Quantum free energy of two quartic wells joined by a spring at T = 1/2

With ħ and Boltzmann's constant 1, H = (p_x² + p_y²)/2 + V on the whole plane, and V = (x − y)² + (1/2)x⁴ + (1/2)y⁴. Bound F = −T ln Z, where Z = tr e^(−H/T).

Bounds are rounded outwards (lower ones down, upper ones up), and the gaps between them come from the printed numbers, unless stated otherwise.

Expanded, V = (1/2)x⁴ + (1/2)y⁴ + x² − 2xy + y².

Take a Gaussian state centred at 0 with covariances [3/10, 1/10; 1/10, 3/10] in position and [18/17, −4/17; −4/17, 18/17] in momentum. By Wick, ⟨x⁴⟩ = 27/100, ⟨y⁴⟩ = 27/100, ⟨x²⟩ = 3/10, ⟨xy⟩ = 1/10 and ⟨y²⟩ = 3/10, so ⟨H⟩ = 18/17 + 27/200 + 27/200 + 3/10 − 1/5 + 3/10 = 2939/1700. The covariances' product has eigenvalues (n + ½)² = 22/85, 28/85, and those Bose occupations give the entropy S = Σ[(n + 1)ln(n + 1) − n ln n] ≈ 0.3194. Any state has ⟨H⟩ − TS ≥ F (Gibbs–Bogoliubov), so F ≤ 1.5692.

Oscillator states |n,m⟩ of frequencies 2 and 2 have ⟨H⟩ = (3/16)n² + (3/16)m² + (27/16)n + (27/16)m + 27/16, whose lowest values are 1.688, 3.563, 3.563, 5.438, 5.813, 5.813. By Peierls's inequality their Boltzmann factors sum to at most Z, so all those with n, m ≤ 17 together give F ≤ 1.6640.

From below, V = (3/2)x² − 2xy + (3/2)y² − 1/4 + P with P = (1/2)(x² − 1/2)² + (1/2)(y² − 1/2)² ≥ 0. Dropping P lowers every level, and leaves a harmonic well with floor −1/4, Hessian [3, −2; −2, 3] and ω² = 1, 5. The floor plus Σ T ln(2 sinh(ω/2T)), about −0.25000 + 0.42729 + 1.11229, gives F ≥ 1.2895.

Golden–Thompson, tr e^(A+B) ≤ tr e^A e^B, puts F above its classical value: Z ≤ (T/2π) ∫e^(−V/T). The first factor is 0.079577, and interval arithmetic puts the integral at most 1.6566, so F ≥ 1.0131.

Jensen's inequality for paths about their centroid (Feynman–Hibbs) smears V with variance 1/(12T) = 1/6 into (1/2)x⁴ + (1/2)y⁴ + (3/2)x² − 2xy + (3/2)y² + 5/12. The same formula then bounds Z from below, with an integral of at least 0.47203, so F ≤ 1.6409.

Another split, picked for its gap in a larger basis, is V = 3x² − 2xy + 3y² − 4 + P with P = (1/2)(x² − 2)² + (1/2)(y² − 2)². Now keep P, and let Π project on the harmonic well's states of few quanta. The levels of ΠHΠ bound F from above. Replacing P by the smaller PΠ(ΠPΠ)⁻¹ΠP (Bazley–Fox) bounds it from below, and changes only finitely many harmonic levels, so the rest sum exactly. Gaps are relative to the estimated mean energy above V's minimum, Δ ≈ 1.72.
quanta | states | F ≥ | F ≤ | gap/Δ | time
1 | 3 | 1.346 | 1.659 | 18% | <0.01 s
2 | 6 | 1.539 | 1.565 | 1.5% | <0.01 s
4 | 15 | 1.5508 | 1.5525 | 0.099% | <0.01 s
6 | 28 | 1.55120 | 1.55135 | 0.0087% | 0.01 s
8 | 45 | 1.551227 | 1.551243 | 0.00093% | 0.02 s
12 | 91 | 1.5512308 | 1.5512311 | 1.7×10⁻⁵% | 0.04 s
With 15 states the first levels lie in [1.5947, 1.5953], [2.86, 2.88], [3.961, 3.972], [4.40, 4.44], [5.56, 5.60], [6.09, 6.33]. With the first split, 45 states would leave an unrounded gap of 0.026% of Δ.

These are the bounds on F over a range of temperatures, with each simple method's parameters chosen anew.
T | harmonic: F ≥ | classical: F ≥ | 91 states | Gaussian: F ≤ | Peierls: F ≤ | Hibbs: F ≤
1 | 0.804 | 0.860 | [1.204, 1.205] | 1.244 | 1.373 | 1.223
1/2 | 1.289 | 1.013 | [1.551, 1.552] | 1.570 | 1.664 | 1.641
1/4 | 1.375 | 0.800 | [1.593, 1.594] | 1.607 | 1.686 | 2.021
1/8 | 1.382 | 0.548 | [1.594, 1.595] | 1.608 | 1.685 | 3.405